A two-dimensional donor near a hard hyperbolic hollow

Let r₁ and r₂ be the distances from z = −0.25 and z = 0.25 on the axis. An electron is kept to r₁ − r₂ > 0.25, with ψ = 0 on the boundary and H = −½∇² − 1/r₂, in effective atomic units. Enclose E, the lowest level that is even in y, in the continuum (y, z) plane.

Bounds are rounded outwards (lower ones down, upper ones up), as are the least and greatest ratios before they are added. Gaps come from the printed numbers.

Removing the wall gives E ≥ −2.

With ξ, η = (r₁ ± r₂)/0.5 and ψ = f(ξ)g(η), 2r₁r₂(H − ε)ψ/ψ = α(ξ) + β(η), where
  αf = (1 − ξ²)f″ − ξf′ − (0.125εξ² + ½ξ)f,
  βg = (η² − 1)g″ + ηg′ + (0.125εη² − ½η)g.
For positive f and g that vanish at the wall, min α + min β ≥ 0 proves E ≥ ε, and max α + max β ≤ 0 proves E ≤ ε, since (H − ε)ψ/ψ then has one sign (Barta). Write ε = −p²/0.125. Put t = (ξ − 1)/(ξ + 1) in f and η = 1 − ½t in g, with derivatives in t from now on. The form f = e^(−pξ)(ξ + 1)^σ u(t), with σ = 0.25/p − 0.5, keeps α bounded. When a quotient's numerator and denominator are expanded in t^j(1 − t)^(n − j), it is a weighted mean of the ratios of their coefficients.

At p = 0.138:
  4761αu = −(4761t − 9522t² + 4761t³)u″ − (2380.5 + 338.928t − 5347.5t²)u′ − (4755.063516 + 5068t)u,
  u = 35 + 52t − t²,
  α = (−290213.22306 − 427984.558832t + 922.919516t² + 3895t³)/[4761(35 + 52t − t²)],
  with ratios −290213.22306/166635 ≈ −1.7416, −1298624.228012/747477 ≈ −1.7373, −1725685.867328/990288 ≈ −1.7426, −713379.862376/409446 ≈ −1.7423.
  βg = −(4t − t²)g″ − (2 − t)g′ − (0.519044 − 0.269044t + 0.004761t²)g, and a finite β needs g″(1) = −(1/3)g′(1),
  g = (1 − t)(7 − t) = 7 − 8t + t²,
  β = (12.366692 − 1.597648t − 0.302371t² + 0.004761t³)/(7 − t),
  with ratios 12.366692/7 ≈ 1.7667, 35.502428/20 ≈ 1.7751, 33.602409/19 ≈ 1.7685, 10.471434/6 ≈ 1.7452.
Since −1.743 + 1.745 > 0, E ≥ −0.15236.

At p = 0.136:
  289αu = −(289t − 578t² + 289t³)u″ − (144.5 + 38.284t − 340t²)u′ − (293.225656 + 324.1875t)u,
  u = 3 + 5t,
  α = (−1602.176968 − 2630.11078t + 79.0625t²)/[289(3 + 5t)],
  with ratios −1602.176968/867 ≈ −1.848, −5834.464716/3179 ≈ −1.835, −4153.225248/2312 ≈ −1.796.
  βg = −(4t − t²)g″ − (2 − t)g′ − (0.518496 − 0.268496t + 0.004624t²)g,
  g = (1 − t)(7 − t) = 7 − 8t + t²,
  β = (12.370528 − 1.602032t − 0.300864t² + 0.004624t³)/(7 − t),
  with ratios 12.370528/7 ≈ 1.767, 35.509552/20 ≈ 1.775, 33.606656/19 ≈ 1.769, 10.472256/6 ≈ 1.745.
Since −1.79 + 1.78 < 0, E ≤ −0.14796.

Polynomials fitted to flatten α and β do better, and are checked exactly. Numerical solutions guide the fits and each ε. The ranges are taken at ε ≈ E, and gaps are relative to the free level's binding 2.
degree | range of α | range of β | lower | upper | relative gap | seconds
2 | 0.0010 | 0.025 | −0.1522 | −0.1504 | 9.0e-4 | 0.1
3 | 1.3e-4 | 0.014 | −0.15110 | −0.15014 | 4.8e-4 | 0.1
4 | 2.3e-5 | 9.5e-4 | −0.150651 | −0.150586 | 3.3e-5 | 0.1
6 | 2.1e-6 | 5.8e-6 | −0.15061832 | −0.15061779 | 2.7e-7 | 0.1
α and β approach the separation constants −1.768 and 1.768 (uncertified).

Scaling the wall and both foci together:
nucleus's z | lower | upper
0.175 | −0.1412 | −0.1411
0.225 | −0.1473 | −0.1472
0.25 | −0.1507 | −0.1506
0.35 | −0.1681 | −0.1680